Combining N-representability conditions on a budget: 8 electrons in 8 orbitals of the cation [CH+]=N with its N–C–H3 angle at 180°

The cation CH₂N⁺ (SMILES [CH+]=N), with its N–C–H3 angle set to 180°. It lies in the xy plane. Bond lengths in Å: C–N 1.13; C–H3 1.07; N–H4 1.02. We keep 8 electrons in 8 localized RHF/6-31G* orbitals, and freeze the other 6. Filled in the mean field: 1 = σ(N–H4), 2 = σ(C–H3), 3 = π(C–N), 4 = πz(C–N). Empty: 5 = π*(C–N), 6 = πz*(C–N), 7 = σ*(N–H4), 8 = σ*(C–H3).

H = Σ h_pq E_pq + ½ Σ (pq|rs)(E_pq E_rs − δ_qr E_ps), where E_pq = a_p†a_q + b_p†b_q, and a and b annihilate up and down electrons. Our bounds are for this finite model, defined by these rounded integrals, with h_pq = h_qp, (pq|rs) = (qp|rs) = (rs|pq) and all others zero. Repulsion integrals under 8 were replaced by their mean field. All energies are in millihartree.
h11 = −4368, h22 = −3743, h33 = −4094, h44 = −4094, h55 = −3653, h66 = −3653, h77 = −2968, h88 = −2600, h12 = 33, h17 = −563, h18 = −51, h27 = −11, h28 = −400, h35 = 250, h46 = 250, h78 = −20
(11|11) = 793, (11|22) = 238, (11|33) = 489, (11|44) = 489, (11|55) = 439, (11|66) = 439, (11|77) = 681, (11|88) = 219, (22|22) = 722, (22|33) = 369, (22|44) = 369, (22|55) = 462, (22|66) = 462, (22|77) = 207, (22|88) = 662, (33|33) = 566, (33|44) = 519, (33|55) = 529, (33|66) = 491, (33|77) = 411, (33|88) = 335, (44|44) = 566, (44|55) = 491, (44|66) = 529, (44|77) = 411, (44|88) = 335, (55|55) = 553, (55|66) = 509, (55|77) = 369, (55|88) = 415, (66|66) = 553, (66|77) = 369, (66|88) = 415, (77|77) = 692, (77|88) = 192, (88|88) = 691
(13|13) = 32, (14|14) = 32, (15|15) = 34, (16|16) = 34, (17|17) = 160, (23|23) = 14, (24|24) = 14, (25|25) = 45, (26|26) = 45, (28|28) = 155, (34|34) = 24, (35|35) = 149, (36|36) = 15, (37|37) = 14, (38|38) = 8, (45|45) = 15, (46|46) = 149, (47|47) = 14, (48|48) = 8, (56|56) = 22, (57|57) = 15, (58|58) = 23, (67|67) = 15, (68|68) = 23
(11|17) = 80, (11|18) = 15, (11|28) = 38, (11|35) = −159, (11|46) = −159, (22|17) = 37, (22|27) = 11, (22|28) = 35, (22|35) = 115, (22|46) = 115, (33|17) = 112, (33|18) = 9, (33|28) = 77, (33|35) = −62, (33|46) = −53, (44|17) = 112, (44|18) = 9, (44|28) = 77, (44|35) = −53, (44|46) = −62, (55|17) = 99, (55|28) = 100, (66|17) = 99, (66|28) = 100, (77|17) = −18, (77|18) = 13, (77|28) = 30, (77|35) = −129, (77|46) = −129, (88|17) = 32, (88|27) = 11, (88|28) = −37, (88|35) = 102, (88|46) = 102
(13|15) = −31, (13|37) = 19, (13|57) = −19, (14|16) = −31, (14|47) = 19, (14|67) = −19, (15|25) = −10, (15|37) = −18, (15|57) = 20, (16|26) = −10, (16|47) = −18, (16|67) = 20, (17|28) = 10, (17|35) = −51, (17|46) = −51, (23|25) = 23, (23|38) = 9, (23|58) = 16, (24|26) = 23, (24|48) = 9, (24|68) = 16, (25|38) = 16, (25|58) = 29, (26|48) = 16, (26|68) = 29, (28|35) = 34, (28|46) = 34, (34|56) = 19, (35|46) = 119, (36|45) = 15, (37|57) = −14, (38|58) = 13, (47|67) = −14, (48|68) = 13

What is the best lower bound on the energy E of the lowest singlet that we can find, if the conditions that we add to P, Q and G may cost 6000 in all? The variational 2-RDM (two-electron reduced density matrix) lower bound, or bootstrap, is a semidefinite program. Its unknowns are the one- and two-body moments (expectation values), and it minimizes ⟨H⟩ under conditions that the true state meets. The moments that it finds, the minimizer, need not be those of any state. They can be taken real, and averaged over spin rotations and the changes of orbitals' signs that leave H unchanged. We start with the sum rules ⟨N⟩ = 8, ⟨E_pq N⟩ = 8⟨E_pq⟩ and ⟨S²⟩ = 0, and with ⟨O†O⟩ ≥ 0 for every O that removes two electrons (the P condition), adds two (Q) or moves one (G).

For orbital 1, say, α1 = a1†a1, β1 = b1†b1, α1′ = 1 − α1, n1 = E11, m1 = 2 − n1, S1 is its spin, and z1, s1 and d1 project on zero, single and double occupation. A configuration lists the number of electrons in each orbital. The upper bound comes from a truncated configuration-interaction (CI) trial state, here CI with a fixed number of electrons in each group of orbitals (2 in {1,7}, 2 in {2,8}, 2 in {3,5}, 2 in {4,6}), at −20399.652. Its main configurations, with their weights rounded down, are 22220000 92.4%, 22111100 2.0%, 22022000 1.6%, 22200200 1.6%, 20220002 0.59%, 02220020 0.55%. We build several such states with the help of full CI, which is affordable here, and pick one with a small error. Full CI also guides the search, by showing how much is left to gain. Numbers are computed in floating point unless they are called proved. Proved bounds are rounded outwards. Unproved energies and gains can be off by 1 in their last digit, as we round them so that they add up. Working uses the printed numbers, an expectation value given without working uses the unrounded moments, and a 0 may be a small number rounded.

P, Q and G give −20416.566, which leaves a gap of 16.914. We show a few of the moments, rounded, in units of 10⁻⁴. We mostly pick ones that differ a lot from the trial state's, or that a test below depends on.
moment | meaning | trial state | minimizer
z2 | σ(C–H3) empty | 64 | 109
m1m2 | holes in σ(N–H4) times holes in σ(C–H3) | 3 | 260
m2n6 | holes in σ(C–H3) times electrons in πz*(C–N) | 24 | 231
m2n7 | holes in σ(C–H3) times electrons in σ*(N–H4) | 3 | 238
m2n8 | holes in σ(C–H3) times electrons in σ*(C–H3) | 286 | 397
S2·S3 | spin correlation of σ(C–H3) and π(C–N) | −10 | −18
E53E64 | electrons from π(C–N) to π*(C–N) and from πz(C–N) to πz*(C–N) | −2728 | −3198
Against the trial state, the minimizer changes the terms of H that move no electrons by +18.38. Among the others, it saves most on moving two electrons from π(C–N) and πz(C–N) to π*(C–N) and πz*(C–N) (−10.88), then a pair from σ(N–H4) to σ*(N–H4) (−3.64).
With K = n5 + n6 + n7 + n8 electrons excited, ⟨K(K − 1)⟩/⟨K⟩ would be 1 for double excitations alone. It is 1.12 in the trial state and 2.01 in the minimizer, whose excitations come in larger bunches.

Erdahl's T1 condition is ⟨O†O + OO†⟩ ≥ 0 for any sum O of products of three annihilators. The three-body terms cancel. T2 is like T1, but for products of a creator followed by two annihilators. The negative eigenvalues of the whole T1 matrix, over spin orbitals, add up to −2939 in those units, with most weight on products of the orbitals 258 (7%), 268 (7%), 137 (5%) and 147 (5%). Those of T2 add up to −15042, led by 3†28 (2%), 4†28 (2%), 5†17 (2%) and 6†17 (2%).

To find the numbered tests, we scan thousands of simple inequalities at the minimizer, and pick a few that it breaks, favouring short ones with a large estimated gain.

(1) An odd number of electrons in σ(C–H3), πz*(C–N) and σ*(C–H3) leaves a net spin. With Y = m2 − n6 − n8 + 1 and T = S2 − S6 − S8, Y + 2Tz is odd, so its square is at least 1, and averaging over rotations gives 3Y² + 4T² ≥ 3.
⟨Y²⟩ = ⟨1 + 3 m2 − n6 − n8 + 2 z2 + 2 d6 + 2 d8 − 2 m2n6 − 2 m2n8 + 2 n6n8⟩ = 10000 + 3(228) − 722 − 205 + 2(109) + 2(226) + 2(86) − 2(231) − 2(397) + 2(116) = 9575
⟨T²⟩ = ⟨¾ s2 + ¾ s6 + ¾ s8 − 2 S2·S6 − 2 S2·S8 + 2 S6·S8⟩ = ¾(11) + ¾(270) + ¾(33) − 2(18) − 2(−3) + 2(−16) = 173.5
⟨3Y² + 4T² − 3⟩ = 3(9575) + 4(173.5) − 30000 = −581, which is impossible. The trial state gives 122.

(2) The spin of σ(C–H3) can't pair fully with π(C–N), πz(C–N) and σ*(C–H3) at once. They have spin j ≤ 3/2, and its product with a spin ½ is at least −(j + 1)/2. So S2·(S3 + S4 + S8) ≥ −(5/4) s2.
⟨(5/4) s2 + S2·S3 + S2·S4 + S2·S8⟩ = (5/4)(11) + (−18) + (−18) + (−3) = −25.25, which is impossible. The trial state gives 13.4.

(3) W = 3 S2·S3 + 2 S2·S4 vanishes unless σ(C–H3) has an unpaired electron. If only orbital 3 has one too, W ≥ −9/4, and if only 4 has, W ≥ −3/2. If both have, W is 5/4 in the quartet and −5/4 ± ½√7 in the doublets. So, rounding down, W ≥ −(21/8) s2.
⟨(21/8) s2 + 3 S2·S3 + 2 S2·S4⟩ = (21/8)(11) + 3(−18) + 2(−18) ≈ −61, which is impossible. The trial state gives 27.9.

(4) This tests the spins and occupations of σ(C–H3), πz*(C–N) and σ*(C–H3) with the T1 operators u = a2a6b8 and v = a2b6a8, writing (u,v) for ⟨u†v + vu†⟩.
(u,u) = ⟨α2α6β8 + α2′α6′β8′⟩ = ⟨½ m2 − ¼ m2n6 − ¼ m2n8 + ¼ n6n8 + ⅓ S2·S6 − ⅓ S2·S8 − ⅓ S6·S8⟩ = ½(228) − ¼(231) − ¼(397) + ¼(116) + ⅓(18) − ⅓(−3) − ⅓(−16) ≈ −1.7, which is already impossible
(v,v) = ⟨α2β6α8 + α2′β6′α8′⟩ = ⟨½ m2 − ¼ m2n6 − ¼ m2n8 + ¼ n6n8 − ⅓ S2·S6 + ⅓ S2·S8 − ⅓ S6·S8⟩ = ½(228) − ¼(231) − ¼(397) + ¼(116) − ⅓(18) + ⅓(−3) − ⅓(−16) ≈ −15.7, which is already impossible
(u,v) = ⟨−a6†b8†b6a8⟩ = ⟨⅔ S6·S8⟩ = ⅔(−16) ≈ −10.7
For O = u + v, (O,O) = −1.7 + (−15.7) + 2(−10.7) ≈ −39, which is impossible. The trial state gives 8.2.

T2′ extends T2 by letting each of its two squares add its own single annihilators, on any of the same orbitals, to O. Braces limit O to some orbitals. Three sets in braces give the orbitals for each of O's three factors. Doublet or quartet limits O to that spin. We can ask that a few orbitals have a positive reduced density matrix, with only the electron numbers and spins that the other orbitals can complete. Its higher moments are new unknowns, shared with any other condition on those orbitals.
A condition's cost is its number of Lagrange multipliers: one for an equation or inequality, and r(r + 1)/2 for each spin block with r rows, which makes 6304 for P, Q and G. Its least eigenvalue is that of its matrix at the current minimizer, in the moments' units, with a row for each distinct product of operators. Its gain is the rise in the bound when we add it and solve again. A density matrix has a row for each allowed state. Higher moments are chosen to make the least eigenvalue as large as possible, even where kept conditions share them.
These are the candidates, each tried on its own. Some come from the tests. The others are of types drawn at random, with any orbitals picked from many choices for a large estimated gain, at this minimizer or at the one with another candidate added.
condition | cost | least eigenvalue | gain
(a) (4) with any coefficients | 3 | −21 | 0.134
(b) density matrix of {2,3,4} | 105 | −0.78 | 0.224
(c) T2′ on {2,3,5} | 606 | −24 | 0.160
(d) T1 on {1,3,7}{4,5,7}{1,3,4,5,6} | 1602 | −38 | 2.567
(e) T2′ on {2,3,4}†{2,8}{1,5,6,8} | 2001 | −28 | 1.680
(f) T2 on {2,3,5,8} | 2380 | −44 | 1.234
(g) T1 on {1,3,4,5,6,7} | 2695 | −58 | 3.285
(h) doublet T2 on {1,4,6,7}†{1,3,7}{3,5,7,8} | 3240 | −41 | 1.175

Do the gains add? We try some pairs.
conditions | cost | sum of their gains | gain together
(a) and (b) | 108 | 0.358 | 0.291
(a) and (e) | 2004 | 1.814 | 1.680
(b) and (c) | 711 | 0.384 | 0.309
(b) and (d) | 1707 | 2.791 | 2.695
(b) and (f) | 2485 | 1.458 | 1.363
(b) and (h) | 3345 | 1.399 | 1.432
(c) and (d) | 2208 | 2.727 | 2.615
(c) and (e) | 2607 | 1.840 | 1.708
(c) and (f) | 2986 | 1.394 | 1.234
(d) and (h) | 4842 | 3.742 | 2.738
(e) and (f) | 4381 | 2.914 | 1.942
(e) and (h) | 5241 | 2.855 | 2.883
Of these pairs, (d) and (h) overlap most, by 1.004. (b) and (h) help each other most, by 0.033.

These are all the combinations that fit the budget and leave no room for another candidate.
conditions | cost | sum of their gains | gain together
(a), (b), (c), (d) and (e) | 4317 | 4.765 | 4.220
(a), (b), (c), (d) and (f) | 4696 | 4.319 | 3.828
(a), (b), (c), (d) and (g) | 5011 | 6.370 | 3.449
(a), (b), (c), (d) and (h) | 5556 | 4.260 | 2.876
(a), (b), (c), (e) and (f) | 5095 | 3.432 | 1.943
(a), (b), (c), (e) and (g) | 5410 | 5.483 | 4.999
(a), (b), (c), (e) and (h) | 5955 | 3.373 | 2.887
(a), (b), (c), (f) and (g) | 5789 | 5.037 | 4.586
(a), (b), (f) and (h) | 5728 | 2.767 | 2.601
(a), (d), (e) and (f) | 5986 | 5.615 | 4.486
(a), (g) and (h) | 5938 | 4.594 | 3.377
We keep (a), (b), (c), (e) and (g). Adding up the separate gains would have chosen (a), (b), (c), (d) and (g), and lost 1.550.

The gap is now 11.915. What is still wrong with the minimizer?
moment | meaning | trial state | minimizer
d8 | σ*(C–H3) doubly occupied | 64 | 76
m1m2 | holes in σ(N–H4) times holes in σ(C–H3) | 3 | 251
m2n7 | holes in σ(C–H3) times electrons in σ*(N–H4) | 3 | 195
E52² | a pair from σ(C–H3) to π*(C–N) | 0 | −699
E53E64 | electrons from π(C–N) to π*(C–N) and from πz(C–N) to πz*(C–N) | −2728 | −3066
Against the trial state, the minimizer changes the terms of H that move no electrons by +14.53. Among the others, it saves most on moving two electrons from π(C–N) and πz(C–N) to π*(C–N) and πz*(C–N) (−7.52), then a pair from σ(C–H3) to π*(C–N) (−3.15), then a pair from σ(C–H3) to πz*(C–N) (−3.15).
⟨K(K − 1)⟩/⟨K⟩ is 1.68, against 1.12 in the trial state.

The negative eigenvalues of T1 add up to −1512, led by 258 (4%), 268 (4%), 137 (4%) and 147 (4%). Those of T2 add up to −8646, led by 8†28 (2%), 2†18 (2%), 2†28 (1%) and 5†28 (1%).

(5) This tests the amplitude for moving two electrons from σ(C–H3) and π*(C–N) to π(C–N) and σ*(C–H3) with the T2 operators u = b8†a2a8, v = b5†a3a8 and w = b6†a4a8.
(u,u) = ⟨α2α8β8′ + α2′α8′β8⟩ = ⟨½ n8 − d8 + ⅔ S2·S8⟩ = 9
(v,v) = ⟨α3β5′α8 + α3′β5α8′⟩ = ⟨½ n8 + ¼ m3n5 − ¼ m3n8 − ¼ n5n8 + ⅓ S3·S5 + ⅓ S3·S8 + ⅓ S5·S8⟩ = 241
(w,w) = ⟨α4β6′α8 + α4′β6α8′⟩ = ⟨½ n8 + ¼ m4n6 − ¼ m4n8 − ¼ n6n8 + ⅓ S4·S6 + ⅓ S4·S8 + ⅓ S6·S8⟩ = 241
(u,v) = ⟨−a3†b8†b5a2⟩ = ⟨−⅓ E32E85 − ⅙ E82E35⟩ = 58
(u,w) = ⟨−a4†b8†b6a2⟩ = ⟨−⅓ E42E86 − ⅙ E82E46⟩ = 58
(v,w) = ⟨−a3†b6†b5a4⟩ = ⟨−⅓ E34E65 − ⅙ E64E35⟩ = 88
For O = 6u − v − w, (O,O) = 36(9) + 241 + 241 − 12(58) − 12(58) + 2(88) = −410, which is impossible. The trial state gives 113.

(6) This tests the amplitude for moving a pair from σ(C–H3) to π*(C–N) with the T1 operators u = a2b2a8, v = a5b5a8 and w = a6b6a8.
(u,u) = ⟨α2β2α8 + α2′β2′α8′⟩ = ⟨½ n8 + z2 − ½ m2n8⟩ = 11
(v,v) = ⟨α5β5α8 + α5′β5′α8′⟩ = ⟨1 − n5 − ½ n8 + d5 + ½ n5n8⟩ = 9475
(w,w) = ⟨α6β6α8 + α6′β6′α8′⟩ = ⟨1 − n6 − ½ n8 + d6 + ½ n6n8⟩ = 9475
(u,v) = ⟨a5†b5†b2a2⟩ = ⟨½ E52²⟩ = −350
(u,w) = ⟨a6†b6†b2a2⟩ = ⟨½ E62²⟩ = −350
(v,w) = ⟨a6†b6†b5a5⟩ = ⟨½ E65²⟩ = 58
For O = 20u + v + w, (O,O) = 400(11) + 9475 + 9475 + 40(−350) + 40(−350) + 2(58) = −4534, which is impossible. The trial state gives 19004.

Leaving out each addition in turn would lose 0.000, 0.000, 0.000, 1.550 and 3.291. So T2′ on {2,3,5}, for one, could now be dropped. For comparison, P, Q and G would leave 8.349 with all of T1 at a cost of 15792, or 4.645 with all of T2′ at a cost of 164856.

For the conditions that we kept, the Lagrange multipliers write H as a constant plus terms with nonnegative expectation values (a sum-of-squares certificate, too long to print). Rounding them and the trial state, checking in exact arithmetic and rounding the result outwards proves −20411.567 ≤ E ≤ −20399.651.
Evaluating the certificate in the trial state shows where the remaining gap is, rounded so as to add up: 2.104 in P, 3.434 in Q, 4.228 in G, 0.533 in T2′ on {2,3,4}†{2,8}{1,5,6,8} and 1.616 in T1 on {1,3,4,5,6,7}. The other conditions have under 0.001 each. Full CI gives −20403.392, so 3.740 of the gap is the trial state's own error.